Ground-state bootstrap of two coupled Kerr oscillators and one linear mode

Bosonic modes a, b and c have, with no cut-off on the number of quanta,
  H = a†²a² − a†a + 0.5b†²b² − b†b + 2c†c + 0.25(a†b†a + a†ab) − 2(a†c† + ac).
Bound its lowest eigenvalue E₀ on both sides.

Bounds, including derived ones, are rounded outwards (lower ones down, upper ones up). Widths, growth factors and percentages come from the printed numbers.

H conserves a†a − c†c. Means are taken in a ground state, averaged over all phase rotations that fix H and complex conjugation, so they are real. The equations of motion are
  [a, H] = 2a†a² + 0.25b†a + 0.25ab − a − 2c†
  [b, H] = b†b² + 0.25a†a − b
  [c, H] = −2a† + 2c
Stationarity, ⟨[O, H]⟩ = 0, gives
  O = b: ⟨b†b²⟩ + 0.25⟨a†a⟩ − ⟨b⟩ = 0
  O = b²: 2⟨b†b³⟩ + 0.5⟨a†ab⟩ − ⟨b²⟩ = 0
  O = a†ab: ⟨a†b†ab²⟩ + 0.25⟨a†²a²⟩ − ⟨a†ab⟩ + 2⟨abc⟩ − 2⟨b†ac⟩ + 0.25⟨a†a⟩ = 0
  O = ac: 2⟨a†a²c⟩ + 0.25⟨abc⟩ + 0.25⟨b†ac⟩ − 2⟨a†a⟩ + ⟨ac⟩ − 2⟨c†c⟩ − 2 = 0
No operator lowers the ground energy, so ⟨O†[H, O]⟩ ≥ 0:
  O = a: −2⟨a†²a²⟩ − 0.5⟨a†ab⟩ + ⟨a†a⟩ + 2⟨ac⟩ ≥ 0
  O = a†: 2⟨a†²a²⟩ + 0.5⟨a†ab⟩ + 3⟨a†a⟩ − 2⟨ac⟩ + 0.5⟨b⟩ − 1 ≥ 0
  O = b: −⟨b†²b²⟩ − 0.25⟨a†ab⟩ + ⟨b†b⟩ ≥ 0
  O = b†: ⟨b†²b²⟩ + 0.25⟨a†ab⟩ + ⟨b†b⟩ − 1 ≥ 0
  O = a†a: 2⟨ac⟩ ≥ 0
  O = a†b: 2⟨a†²b†a²b⟩ − ⟨a†b†²ab²⟩ − 0.25⟨a†²a²b⟩ + 0.5⟨a†b†ab²⟩ + 4⟨a†b†ab⟩ − 2⟨b†abc⟩ − ⟨b†²b²⟩ − 0.5⟨a†ab⟩ + 0.5⟨b†b²⟩ ≥ 0

A product of two consecutive integers is nonnegative, so it may be subtracted:
  H − 0.0343(a†a − 1)(a†a − 2) − 0.659(a†a − 2)(a†a − 3) − 0.00288(a†a − 3)(a†a − 4) − 0.0162(b†b − 1)(b†b − 2) − 0.00718(b†b − 2)(b†b − 3) − 0.00223(a†a + b†b − 2)(a†a + b†b − 3) − 0.0121(a†a + b†b − 3)(a†a + b†b − 4) − 0.00683(a†a + b†b − 4)(a†a + b†b − 5) = 0.28266a†²a² − 0.04232a†b†ab + 0.45546b†²b² + 0.25(a†b†a + a†ab) + 1.85804a†a − 2(a†c† + ac) − 0.80272b†b + 2c†c − 4.42782
This equals −8 + Σ v†Gv, where the positive pivots of G's Gaussian elimination show that it is a sum of squares:
  v = (b†b, a†a, b, b†, 1), G = [0.45546, −0.02116, −0.171, 0.171, −0.776; −0.02116, 0.28266, 0.173, 0.077, −0.25231; −0.171, 0.173, 0.19382, 0, 0.179; 0.171, 0.077, 0, 0.1, −0.35; −0.776, −0.25231, 0.179, −0.35, 1.82818], pivots ≈ 0.46, 0.28, 0.033, 0.0039, 0.11
    v†Gv = 0.28266a†²a² − 0.04232a†b†ab + 0.45546b†²b² + 0.25(a†b†a + a†ab) − 0.22196a†a − 0.80272b†b + 1.92818
  v = (c, a†), G = [1.096, −0.9; −0.9, 0.74], pivots ≈ 1.1, 9.5×10⁻⁴
    v†Gv = 0.74a†a − 0.9(a†c† + ac) + 1.096c†c + 0.74
  v = (c†, a), G = [0.904, −1.1; −1.1, 1.34], pivots ≈ 0.90, 0.0015
    v†Gv = 1.34a†a − 1.1(a†c† + ac) + 0.904c†c + 0.904
So E₀ ≥ −8. With squares only, the optimum has ⟨(a†a − 2)(a†a − 3)⟩ = −0.22, which no whole number of quanta allows. Imposing the sign of such products, near the mean numbers that diagonalization gives for the Kerr modes and their total, closes 5.0% of its distance from the best upper bound found below.

By themselves, squares O†O with O above weight 2 add nothing, since their leading terms can't cancel. They count in the rows that impose both ⟨O†O⟩ ≥ 0 and ⟨O†[H, O]⟩ ≥ 0, which do not use the products. The weights are 1 for a and b and 2 for c. The table has the least and greatest ⟨H⟩ that the constraints allow, for all O up to a weight, from exactly checked semidefinite duals. The width between them is relative to 2.30, the best upper bound's gain over the best coherent state, whose energy is about −3.645.

constraints | free moments | lower | upper | width | seconds
squares only | 17 | −7.921 | none | — | 0.06
squares and such products | 17 | −7.822 | none | — | 0.1
both, weight 2 | 23 | −7.921 | −3.13 | 2.1 | 0.1
both, weight 3 | 59 | −6.44 | −4.46 | 0.86 | 0.6
both, weight 4 | 118 | −6.017 | −5.73 | 0.12 | 5
both, weight 5 | 212 | −6.004 | −5.922 | 0.036 | 44

A trial state with 18 oscillator states a mode gives E₀ ≤ −5.945. With constraints left out at weight 4, each bound's distance from the opposite end of the best interval, [−6.004, −5.945], grows by the factor in brackets:

restriction | lower | upper
O above weight 2 only annihilates | −7.92 (×27) | −3.14 (×10)
O above weight 2 has at most one creation operator | −6.07 (×1.7) | −5.02 (×3.6)
no O above weight 2 mixes modes | −7.07 (×16) | −4.20 (×6.6)
⟨O†O⟩ only to weight 3 | −6.10 (×2.2) | −5.42 (×2.1)

With ⟨H⟩ at most the trial state's energy, the constraints bound other means, beside uncertified values.

mean of | certified at weight 4 | an optimum with squares only
a†a | [2.01, 2.13] | 2.33
b†b | [1.769, 1.791] | 1.82
c†c | [1.16, 2.07] | 2.33
a†²a² | [3.13, 3.28] | 3.11
a†b†ab | [3.60, 3.83] | 4.25

The best coherent state, rounded to a = 1.3, b = −1.2 and c = 1.3, gives E₀ ≤ −3.631. On the Fock states |1, 1, 1⟩, |1, 2, 1⟩, |2, 1, 2⟩, |2, 2, 2⟩, |3, 2, 3⟩,
  H = [0, 0.25√2, −4, 0, 0; 0.25√2, 0, 0, −4, 0; −4, 0, 3, 0.5√2, 0; 0, −4, 0.5√2, 3, −6; 0, 0, 0, −6, 8],
and the vector (−0.39, 0.99, −0.32, 1, 0.49) gives E₀ ≤ −4.1. The ratio ⟨a†²a²⟩/⟨a†a⟩² is in [0.68, 0.82], so the number distribution is narrower than Poisson's.